Combining N-representability conditions on a budget: 8 electrons in 7 orbitals of fulminic acid with its C–N–O angle at 100°

Fulminic acid (CHNO, SMILES C#[N+][O-]), with its C–N–O angle set to 100°. It lies in the xy plane. Bond lengths in Å: C–N 1.15; N–O 1.18. We keep 8 electrons in 7 localized RHF/6-31G* orbitals, and freeze the other 14. Filled in the mean field: 1 = σ(C–N), 2 = sp(N), 3 = πz(C–N), 4 = p(O). Empty: 5 = p(C), 6 = πz*(C–N–O), 7 = σ*(C–N).

H = Σ h_pq E_pq + ½ Σ (pq|rs)(E_pq E_rs − δ_qr E_ps), where E_pq = a_p†a_q + b_p†b_q, and a and b annihilate up and down electrons. Our bounds are for this finite model, defined by these rounded integrals, with h_pq = h_qp, (pq|rs) = (qp|rs) = (rs|pq) and all others zero. Repulsion integrals under 15 were replaced by their mean field. All energies are in millihartree.
h11 = −5021, h22 = −4043, h33 = −3696, h44 = −3291, h55 = −3211, h66 = −3563, h77 = −3266, h12 = 31, h14 = −75, h15 = −22, h17 = 363, h24 = 152, h25 = −43, h27 = 136, h36 = 412, h45 = −78, h57 = 11
(11|11) = 875, (11|22) = 562, (11|33) = 597, (11|44) = 362, (11|55) = 528, (11|66) = 570, (11|77) = 770, (22|22) = 764, (22|33) = 442, (22|44) = 356, (22|55) = 364, (22|66) = 547, (22|77) = 569, (33|33) = 535, (33|44) = 328, (33|55) = 479, (33|66) = 495, (33|77) = 568, (44|44) = 702, (44|55) = 385, (44|66) = 402, (44|77) = 363, (55|55) = 573, (55|66) = 433, (55|77) = 523, (66|66) = 555, (66|77) = 569, (77|77) = 739
(12|12) = 43, (13|13) = 82, (15|15) = 31, (16|16) = 29, (17|17) = 156, (23|23) = 21, (25|25) = 27, (26|26) = 53, (27|27) = 39, (35|35) = 19, (36|36) = 128, (37|37) = 37, (45|45) = 68, (57|57) = 38, (67|67) = 41
(11|12) = −35, (11|14) = −21, (11|17) = −52, (11|27) = −48, (11|36) = −42, (11|45) = 53, (11|47) = −16, (11|57) = 15, (22|12) = 36, (22|17) = −124, (22|25) = 72, (22|36) = −142, (22|57) = 15, (33|12) = −22, (33|25) = −15, (33|27) = −33, (33|36) = 15, (33|45) = 48, (44|12) = −27, (44|14) = 19, (44|15) = 21, (44|17) = −23, (44|36) = −45, (44|45) = −122, (44|47) = 31, (44|57) = 18, (55|12) = −40, (55|15) = 17, (55|17) = 66, (55|24) = −16, (55|25) = −44, (55|27) = −35, (55|36) = 66, (55|45) = 55, (55|57) = 16, (66|17) = −68, (66|25) = 17, (66|36) = −76, (66|57) = 16, (77|12) = −26, (77|14) = −16, (77|17) = −54, (77|27) = −32, (77|36) = −38, (77|45) = 50, (77|47) = −16
(12|17) = −25, (12|25) = 20, (12|36) = −23, (12|57) = −21, (13|26) = −31, (13|37) = 17, (13|67) = 51, (15|57) = 31, (16|23) = −15, (16|26) = 18, (16|37) = 26, (16|67) = −15, (17|25) = −39, (17|27) = −18, (17|36) = 106, (17|45) = 27, (23|26) = −29, (25|36) = −38, (26|67) = −21, (27|36) = −19, (27|45) = −16, (36|45) = 35

What is the best lower bound on the energy E of the lowest singlet that we can find, if the conditions that we add to P, Q and G may cost 1200 in all? The variational 2-RDM (two-electron reduced density matrix) lower bound, or bootstrap, is a semidefinite program. Its unknowns are the one- and two-body moments (expectation values), and it minimizes ⟨H⟩ under conditions that the true state meets. The moments that it finds, the minimizer, need not be those of any state. They can be taken real, and averaged over spin rotations and the changes of orbitals' signs that leave H unchanged. We start with the sum rules ⟨N⟩ = 8, ⟨E_pq N⟩ = 8⟨E_pq⟩ and ⟨S²⟩ = 0, and with ⟨O†O⟩ ≥ 0 for every O that removes two electrons (the P condition), adds two (Q) or moves one (G).

For orbital 1, say, α1 = a1†a1, β1 = b1†b1, α1′ = 1 − α1, n1 = E11, m1 = 2 − n1, S1 is its spin, and z1, s1 and d1 project on zero, single and double occupation. A configuration lists the number of electrons in each orbital. The upper bound comes from a truncated configuration-interaction (CI) trial state, here multireference CISD (up to two electrons moved from 2222000 or 2202020), at −18989.673. Its main configurations, with their weights rounded down, are 2222000 95.2%, 2202020 1.4%, 1212011 0.49%, 2220200 0.44%, 2112110 0.42%, 2211110 0.37%. We build several such states with the help of full CI, which is affordable here, and pick one with a small error. Full CI also guides the search, by showing how much is left to gain. Numbers are computed in floating point unless they are called proved. Proved bounds are rounded outwards. Unproved energies and gains can be off by 1 in their last digit, as we round them so that they add up. Working uses the printed numbers, an expectation value given without working uses the unrounded moments, and a 0 may be a small number rounded.

P, Q and G give −19000.182, which leaves a gap of 10.509. We show a few of the moments, rounded, in units of 10⁻⁴. We mostly pick ones that differ a lot from the trial state's, or that a test below depends on.
moment | meaning | trial state | minimizer
d7 | σ*(C–N) doubly occupied | 22 | 44
n5 | electrons in p(C) | 278 | 541
m1m4 | holes in σ(C–N) times holes in p(O) | 5 | 80
m1n7 | holes in σ(C–N) times electrons in σ*(C–N) | 134 | 207
n5n6 | electrons in p(C) times electrons in πz*(C–N–O) | 98 | 535
S3·S7 | spin correlation of πz(C–N) and σ*(C–N) | 12 | 25
E63 | an electron from πz(C–N) to πz*(C–N–O) | −652 | −742
Against the trial state, the minimizer changes the terms of H that move no electrons by +20.63. Among the others, it saves most on moving an electron from πz(C–N) to πz*(C–N–O) (−5.19), then a pair from p(O) to p(C) (−3.71), then a pair from σ(C–N) to σ*(C–N) (−3.14).
With K = n5 + n6 + n7 electrons excited, ⟨K(K − 1)⟩/⟨K⟩ would be 1 for double excitations alone. It is 0.97 in the trial state and 1.78 in the minimizer, whose excitations come in larger bunches.

Erdahl's T1 condition is ⟨O†O + OO†⟩ ≥ 0 for any sum O of products of three annihilators. The three-body terms cancel. T2 is like T1, but for products of a creator followed by two annihilators. The negative eigenvalues of the whole T1 matrix, over spin orbitals, add up to −1547 in those units, with most weight on products of the orbitals 157 (6%), 345 (6%), 456 (5%) and 366 (5%). Those of T2 add up to −9420, led by 6†35 (3%), 3†46 (3%), 6†45 (2%) and 6†36 (2%).

To find the numbered tests, we scan thousands of simple inequalities at the minimizer, and pick a few that it breaks, favouring short ones with a large estimated gain.

(1) The spin of πz(C–N) can couple to σ*(C–N) only while that holds one electron, and S3·S7 is −¾ in a singlet and ¼ in a triplet. So S3·S7 ≤ ¼ s7.
⟨¼ s7 − S3·S7⟩ = ¼(54) − 25 = −11.5, which is impossible. The trial state gives 5.6.

(2) An odd number of electrons in σ(C–N), p(O) and σ*(C–N) leaves a net spin. With Y = m1 − m4 − n7 + 1 and T = S1 − S4 + S7, Y + 2Tz is odd, so its square is at least 1, and averaging over rotations gives 3Y² + 4T² ≥ 3.
⟨Y²⟩ = ⟨1 + 3 m1 − m4 − n7 + 2 z1 + 2 z4 + 2 d7 − 2 m1m4 − 2 m1n7 + 2 m4n7⟩ = 10000 + 3(137) − 382 − 142 + 2(43) + 2(98) + 2(44) − 2(80) − 2(207) + 2(28) = 9739
⟨T²⟩ = ⟨¾ s1 + ¾ s4 + ¾ s7 − 2 S1·S4 + 2 S1·S7 − 2 S4·S7⟩ = ¾(51) + ¾(185) + ¾(54) − 2(5) + 2(−33) − 2(1) = 139.5
⟨3Y² + 4T² − 3⟩ = 3(9739) + 4(139.5) − 30000 = −225, which is impossible. The trial state gives 196.

(3) The spin of σ*(C–N) can't pair fully with σ(C–N) and πz*(C–N–O) at once. They have spin j ≤ 1, and its product with a spin ½ is at least −(j + 1)/2. So S7·(S1 + S6) ≥ −s7.
⟨s7 + S1·S7 + S6·S7⟩ = 54 + (−33) + (−35) = −14, which is impossible. The trial state gives 11.8.

(4) W = 3 S1·S7 − 5 S3·S7 vanishes unless σ*(C–N) has an unpaired electron. If only orbital 1 has one too, W ≥ −9/4, and if only 3 has, W ≥ −5/4. If both have, W is −½ in the quartet and −3 or 4 in the doublets. So W ≥ −3 s7.
⟨3 s7 + 3 S1·S7 − 5 S3·S7⟩ = 3(54) + 3(−33) − 5(25) = −62, which is impossible. The trial state gives 36.

T2′ extends T2 by letting each of its two squares add its own single annihilators, on any of the same orbitals, to O. Braces limit O to some orbitals. Three sets in braces give the orbitals for each of O's three factors. Doublet or quartet limits O to that spin. We can ask that a few orbitals have a positive reduced density matrix, with only the electron numbers and spins that the other orbitals can complete. Its higher moments are new unknowns, shared with any other condition on those orbitals.
A condition's cost is its number of Lagrange multipliers: one for an equation or inequality, and r(r + 1)/2 for each spin block with r rows, which makes 3724 for P, Q and G. Its least eigenvalue is that of its matrix at the current minimizer, in the moments' units, with a row for each distinct product of operators. Its gain is the rise in the bound when we add it and solve again. A density matrix has a row for each allowed state. Higher moments are chosen to make the least eigenvalue as large as possible, even where kept conditions share them.
These are the candidates, each tried on its own. Some come from the tests. The others are of types drawn at random, with any orbitals picked from many choices for a large estimated gain, at this minimizer or at the one with another candidate added.
condition | cost | least eigenvalue | gain
(a) density matrix of {1,4,7} | 105 | −2.0 | 0.433
(b) (3) for every choice of orbitals | 105 | – | 0.128
(c) quartet T1 on {1,2,3,5,6,7} | 210 | −11 | 0.481
(d) quartet T2 on {1,2,6,7} | 300 | −9.4 | 0.311
(e) quartet T2 on {2,3,4,6} | 300 | −49 | 0.332
(f) T2 on {3,4,5,6}†{2,5}{3,6} | 664 | −51 | 0.218
(g) doublet T2 on {3,5,6}†{4,5}{2,3,4,5} | 666 | −52 | 0.264
(h) T2′ on {3,4,5,6}†{3,6}{5,6} | 744 | −58 | 0.193

Do the gains add? We try some pairs.
conditions | cost | sum of their gains | gain together
(a) and (f) | 769 | 0.651 | 0.656
(b) and (e) | 405 | 0.460 | 0.458
(b) and (f) | 769 | 0.346 | 0.356
(c) and (d) | 510 | 0.792 | 0.648
(c) and (e) | 510 | 0.813 | 0.827
(c) and (g) | 876 | 0.745 | 0.810
(d) and (g) | 966 | 0.575 | 0.526
(d) and (h) | 1044 | 0.504 | 0.526
(e) and (f) | 964 | 0.550 | 0.368
(e) and (g) | 966 | 0.596 | 0.405
(e) and (h) | 1044 | 0.525 | 0.362
(f) and (h) | 1408 | 0.411 | 0.254
Of these pairs, (e) and (g) overlap most, by 0.191. (c) and (g) help each other most, by 0.065.

These are all the combinations that fit the budget and leave no room for another candidate.
conditions | cost | sum of their gains | gain together
(a), (b), (c), (d) and (e) | 1020 | 1.685 | 1.337
(a), (b), (c) and (f) | 1084 | 1.260 | 1.071
(a), (b), (c) and (g) | 1086 | 1.306 | 1.141
(a), (b), (c) and (h) | 1164 | 1.235 | 1.018
(a), (b), (d) and (f) | 1174 | 1.090 | 0.971
(a), (b), (d) and (g) | 1176 | 1.136 | 0.952
(a), (b), (e) and (f) | 1174 | 1.111 | 0.952
(a), (b), (e) and (g) | 1176 | 1.157 | 0.952
(a), (d) and (h) | 1149 | 0.937 | 0.922
(a), (e) and (h) | 1149 | 0.958 | 0.829
(b), (d) and (h) | 1149 | 0.632 | 0.528
(b), (e) and (h) | 1149 | 0.653 | 0.499
(c), (d) and (f) | 1174 | 1.010 | 0.893
(c), (d) and (g) | 1176 | 1.056 | 0.947
(c), (e) and (f) | 1174 | 1.031 | 0.887
(c), (e) and (g) | 1176 | 1.077 | 0.934
We keep (a), (b), (c), (d) and (e). Adding up the separate gains would have made the same choice.

The gap is now 9.172. What is still wrong with the minimizer?
moment | meaning | trial state | minimizer
m4 | holes in p(O) | 180 | 390
n5 | electrons in p(C) | 278 | 544
m3n6 | holes in πz(C–N) times electrons in πz*(C–N–O) | 756 | 945
S1·S6 | spin correlation of σ(C–N) and πz*(C–N–O) | 12 | 21
E63 | an electron from πz(C–N) to πz*(C–N–O) | −652 | −765
Against the trial state, the minimizer changes the terms of H that move no electrons by +21.60. Among the others, it saves most on moving an electron from πz(C–N) to πz*(C–N–O) (−5.24), then an electron from p(O) to p(C) (−3.67), then a pair from p(O) to p(C) (−3.20).
⟨K(K − 1)⟩/⟨K⟩ is 1.63, against 0.97 in the trial state.

The negative eigenvalues of T1 add up to −1103, led by 366 (7%), 345 (5%), 456 (5%) and 455 (4%). Those of T2 add up to −6442, led by 6†45 (3%), 6†35 (2%), 6†36 (2%) and 3†36 (2%).

(5) This tests the amplitude for moving a pair from sp(N) to πz*(C–N–O) with the T1 operators u = a3a6b6, v = a3a5b5 and w = a2b2a3, writing (u,v) for ⟨u†v + vu†⟩.
(u,u) = ⟨α3α6β6 + α3′α6′β6′⟩ = ⟨½ m3 + d6 − ½ m3n6⟩ = ½(597) + 201 − ½(945) = 27
(v,v) = ⟨α3α5β5 + α3′α5′β5′⟩ = ⟨½ m3 + d5 − ½ m3n5⟩ = ½(597) + 151 − ½(442) = 228.5
(w,w) = ⟨α2β2α3 + α2′β2′α3′⟩ = ⟨1 − m2 − ½ m3 + z2 + ½ m2m3⟩ = 10000 − 205 − ½(597) + 44 + ½(142) = 9611.5
(u,v) = ⟨a6†b6†b5a5⟩ = ⟨½ E65²⟩ = ½(148) = 74
(u,w) = ⟨a6†b6†b2a2⟩ = ⟨½ E62²⟩ = ½(−997) = −498.5
(v,w) = ⟨a5†b5†b2a2⟩ = ⟨½ E52²⟩ = ½(−528) = −264
For O = 20u − 5v + w, (O,O) = 400(27) + 25(228.5) + 9611.5 − 200(74) + 40(−498.5) − 10(−264) = −5976, which is impossible. The trial state gives 4079.

(6) The spin of πz*(C–N–O) can couple to σ(C–N) only while that holds one electron. So S1·S6 ≤ ¼ s1.
⟨¼ s1 − S1·S6⟩ = ¼(64) − 21 = −5, which is impossible. The trial state gives 4.5.

Leaving out each addition in turn would lose 0.385, 0.000, 0.275, 0.111 and 0.387. So (3) for every choice of orbitals could now be dropped. For comparison, P, Q and G would leave 5.657 with all of T1 at a cost of 6958, or 2.459 with all of T2′ at a cost of 74781.

For the conditions that we kept, the Lagrange multipliers write H as a constant plus terms with nonnegative expectation values (a sum-of-squares certificate, too long to print). Rounding them and the trial state, checking in exact arithmetic and rounding the result outwards proves −18998.845 ≤ E ≤ −18989.672.
Evaluating the certificate in the trial state shows where the remaining gap is, rounded so as to add up: 0.559 in P, 2.053 in Q, 5.654 in G, 0.222 in the density matrix of {1,4,7}, 0.217 in quartet T1 on {1,2,3,5,6,7}, 0.254 in quartet T2 on {1,2,6,7} and 0.213 in quartet T2 on {2,3,4,6}. The other condition has under 0.001. Full CI gives −18991.838, so 2.165 of the gap is the trial state's own error.